Stacking of close-packed layers, with J₁, J₂, J₄, K and L

An infinite stack of close-packed layers has each layer in position A, B or C, unlike the one below. Let σᵢ = +1 if the step to layer i is A→B, B→C or C→A, and −1 otherwise. The energy is the sum over i of w = −J₁σᵢ₋₁σᵢ − J₂σᵢ₋₂σᵢ − J₄σᵢ₋₄σᵢ − Kσᵢ₋₄σᵢ₋₃σᵢ₋₁σᵢ − Lσᵢ₋₅σᵢ₋₃σᵢ₋₂σᵢ. Bound the least energy per layer, E₀, over all sequences, for (J₁, J₂, J₄, K, L) = (1, 2, −1, −3, −2), (−3, −3, 1, −1, −2) and (−2, 1, −2, −1, −2).

Call a layer h if its two neighbours have the same position, and c otherwise. Then σ changes sign exactly at the h layers, so the letters fix every term. A sequence is a walk v → v′ on 16 states, the last four symbols, and w(x) is the cost of appending x. For any function u, u(v′) − u(v) telescopes, so E₀ ≥ min [w + u(v′) − u(v)] over all steps. Any cycle's mean cost is an upper bound, and the best u reaches the minimum mean cycle.

For (1, 2, −1, −3, −2), no step is cheaper than appending c to chcc, so E₀ ≥ −1 − 2 − 1 − 3 − 2 = −9. Howard's policy iteration chooses one step p from each state, at first the cheapest. It keeps the best cycle, reroutes the states that miss it, and solves u(v) = w − (cycle mean) + u(v′) along p. The next round takes the steps of least w + u(v′). The table gives each round's p, after rerouting, and its u.

v | w(c) | w(h) | p₁ | u₁ | p₂ | u₂
cccc | 3 | −3 | h | 0 | h | 0
ccch | 1 | −1 | h | 4/7 | h | 1/2
cchc | 1 | −1 | h | −2 | h | −2
cchh | 3 | −3 | h | −6/7 | h | −1
chcc | −9 | 9 | c | −36/7 | c | −5
chch | 1 | −1 | h | −24/7 | h | −7/2
chhc | −7 | 7 | c | −40/7 | c | −11/2
chhh | −1 | 1 | c | −2/7 | h | −1/2
hccc | −1 | 1 | c | 10/7 | c | 3/2
hcch | 5 | −5 | h | −24/7 | h | −7/2
hchc | −3 | 3 | c | −40/7 | c | −11/2
hchh | 7 | −7 | h | −34/7 | h | −5
hhcc | −5 | 5 | c | −8/7 | c | −1
hhch | −3 | 3 | c | −44/7 | c | −6
hhhc | −3 | 3 | c | −12/7 | c | −3/2
hhhh | −5 | 5 | c | −30/7 | c | −4

Gaps are relative to the full range of the energy per layer, from the minimum to the maximum mean cycle, 49/6.
Round 1: repeating (hhhcccc) = 14H gives E₀ ≤ −17/7. The worst step, chhh → hhhh, gives E₀ ≥ 1 − 30/7 + 2/7 = −3, a gap of 7.0%.
Round 2: repeating (hhhhcccc) = 24R gives E₀ ≤ −5/2. Take u = u₂. Then no excess Δ = w + u(v′) − u(v) + 5/2 is negative:

v | u | Δ(c) | Δ(h)
cccc | 0 | 11/2 | 0
ccch | 1/2 | 1 | 0
cchc | −2 | 1/2 | 0
cchh | −1 | 1 | 0
chcc | −5 | 0 | 13
chch | −7/2 | 3/2 | 0
chhc | −11/2 | 0 | 9
chhh | −1/2 | 1/2 | 0
hccc | 3/2 | 0 | 5/2
hcch | −7/2 | 9 | 0
hchc | −11/2 | 0 | 15/2
hchh | −5 | 9 | 0
hhcc | −1 | 0 | 5
hhch | −6 | 0 | 13/2
hhhc | −3/2 | 0 | 1
hhhh | −4 | 0 | 15/2

Δ vanishes along hhhh → hhhc → hhcc → hccc → cccc → ccch → cchh → chhh → hhhh, which repeats (cccchhhh), the polytype 24R with layers ABCABCBCBCABCACACABCABAB, so E₀ = (K − J₂)/2 = −5/2. No other cycle ties. A cheapest fault, …(cccchhhh) cccchhhcccchhhh (cccchhhh)…, pays 1/2 on chhh → hhhc. Now vary K alone. As E₀ is concave, certificates at the crossings and limits (not shown) prove the whole table.

a ground state | E₀ | range
(ccchhh) = 12H | 1 + K | K ≤ −9/2
(cccchhh) = 14H | (5K − 2)/7 | −9/2 ≤ K ≤ −10/3
(cccchhhh) = 24R | (K − 2)/2 | −10/3 ≤ K ≤ −8/3
(cccchchhhhch) = 36R | −7/3 | −8/3 ≤ K ≤ −7/3
(cccch) = 10H | (−14 − K)/5 | −7/3 ≤ K ≤ 7/2
(c) = 3C | −K | K ≥ 7/2

For (−3, −3, 1, −1, −2), no step is cheaper than appending h to cchc, so E₀ ≥ −3 − 3 − 1 − 1 − 2 = −10.

v | w(c) | w(h) | p₁ | u₁ | p₂ | u₂
cccc | 8 | −8 | h | −9 | h | −60/7
ccch | 0 | 0 | c | −4 | c | −26/7
cchc | 10 | −10 | h | −7 | h | −48/7
cchh | −2 | 2 | c | −2 | c | −10/7
chcc | 4 | −4 | h | −4 | h | −22/7
chch | 0 | 0 | c | 0 | h | 0
chhc | 2 | −2 | h | −3 | h | −18/7
chhh | 2 | −2 | h | −5 | h | −30/7
hccc | 4 | −4 | h | −5 | h | −32/7
hcch | 4 | −4 | h | −3 | h | −16/7
hchc | 6 | −6 | h | −3 | h | −20/7
hchh | 2 | −2 | h | −4 | h | −22/7
hhcc | 8 | −8 | h | −8 | h | −50/7
hhch | −4 | 4 | c | −4 | c | −26/7
hhhc | 6 | −6 | h | −7 | h | −46/7
hhhh | −2 | 2 | c | −6 | c | −38/7

Gaps are relative to the full range, 78/7.
Round 1: repeating (ch) = 4H gives E₀ ≤ −3. The worst step, chch → hchh, gives E₀ ≥ −4, a gap of 9.0%.
Round 2: repeating (hhhchch) = 14H gives E₀ ≤ −22/7. Take u = u₂. Then no excess Δ = w + u(v′) − u(v) + 22/7 is negative:

v | u | Δ(c) | Δ(h)
cccc | −60/7 | 78/7 | 0
ccch | −26/7 | 0 | 38/7
cchc | −48/7 | 118/7 | 0
cchh | −10/7 | 0 | 16/7
chcc | −22/7 | 40/7 | 0
chch | 0 | 2/7 | 0
chhc | −18/7 | 4/7 | 0
chhh | −30/7 | 20/7 | 0
hccc | −32/7 | 22/7 | 0
hcch | −16/7 | 18/7 | 0
hchc | −20/7 | 62/7 | 0
hchh | −22/7 | 40/7 | 0
hhcc | −50/7 | 96/7 | 0
hhch | −26/7 | 0 | 54/7
hhhc | −46/7 | 60/7 | 0
hhhh | −38/7 | 0 | 36/7

Δ vanishes along hhhh → hhhc → hhch → hchc → chch → hchh → chhh → hhhh, which repeats (chchhhh), the polytype 14H with layers ABCBABABACABAB, so E₀ = (3J₁ + J₂ + J₄ + K + 5L)/7 = −22/7. No other cycle ties. A cheapest fault, …(chchhhh) chchchhhh (chchhhh)…, pays 2/7 on chch → hchc. Now vary K alone.

a ground state | E₀ | range
(ch) = 4H | K − 2 | K ≤ −7/6
(chchhhh) = 14H | (K − 21)/7 | −7/6 ≤ K ≤ 0
(cchh) = 12R | −3 | 0 ≤ K ≤ 3
(cchchhch) = 8H | (−3 − K)/2 | 3 ≤ K ≤ 11/3
(chh) = 9R | (1 − 3K)/3 | K ≥ 11/3

For (−2, 1, −2, −1, −2), no step is cheaper than appending h to hchh, so E₀ ≥ −2 − 1 − 2 − 1 − 2 = −8.

v | w(c) | w(h) | p₁ | u₁ | p₂ | u₂
cccc | 6 | −6 | h | −4 | h | −4
ccch | 0 | 0 | c | −8/5 | c | −8/5
cchc | 2 | −2 | h | −26/5 | h | −26/5
cchh | 4 | −4 | h | −2/5 | h | −2/5
chcc | −4 | 4 | c | −2/5 | c | −2/5
chch | 6 | −6 | h | −34/5 | h | −34/5
chhc | 0 | 0 | c | 36/5 | h | 4/5
chhh | 2 | −2 | h | 0 | h | 0
hccc | 2 | −2 | h | 0 | h | 0
hcch | 4 | −4 | h | −4/5 | h | −4/5
hchc | −2 | 2 | c | 6/5 | h | −6/5
hchh | 8 | −8 | h | −22/5 | h | −22/5
hhcc | 0 | 0 | c | 18/5 | h | 14/5
hhch | 2 | −2 | h | −14/5 | h | −14/5
hhhc | 4 | −4 | h | −16/5 | h | −16/5
hhhh | −2 | 2 | c | −8/5 | c | −8/5

Gaps are relative to the full range, 48/5.
Round 1: repeating (hchhh) = 15R gives E₀ ≤ −18/5. The worst step, chhc → hhch, gives E₀ ≥ −14/5 − 36/5 = −10, a gap of 67%.
Round 2: repeating (hchhh) = 15R gives E₀ ≤ −18/5. Take u = u₂. Then no excess Δ = w + u(v′) − u(v) + 18/5 is negative:

v | u | Δ(c) | Δ(h)
cccc | −4 | 48/5 | 0
ccch | −8/5 | 0 | 24/5
cchc | −26/5 | 52/5 | 0
cchh | −2/5 | 44/5 | 0
chcc | −2/5 | 0 | 36/5
chch | −34/5 | 76/5 | 0
chhc | 4/5 | 28/5 | 0
chhh | 0 | 12/5 | 0
hccc | 0 | 8/5 | 0
hcch | −4/5 | 16/5 | 0
hchc | −6/5 | 12/5 | 0
hchh | −22/5 | 84/5 | 0
hhcc | 14/5 | 4/5 | 0
hhch | −14/5 | 36/5 | 0
hhhc | −16/5 | 68/5 | 0
hhhh | −8/5 | 0 | 28/5

Δ vanishes along hhhh → hhhc → hhch → hchh → chhh → hhhh, which repeats (chhhh), the polytype 15R with layers ABCBCBCACACABAB, so E₀ = (3J₁ − J₂ + 3J₄ − K + 3L)/5 = −18/5. No other cycle ties. A cheapest fault, …(chhhh) chhhchhhh (chhhh)…, pays 12/5 on chhh → hhhc. Now vary L alone.

a ground state | E₀ | range
(cccchchhhhch) = 36R | (3L − 2)/3 | L ≤ −13/3
(chhhh) = 15R | (3L − 12)/5 | −13/3 ≤ L ≤ −1
(chhh) = 8H | −3 | −1 ≤ L ≤ 1
(ccchhh) = 12H | −2 − L | L ≥ 1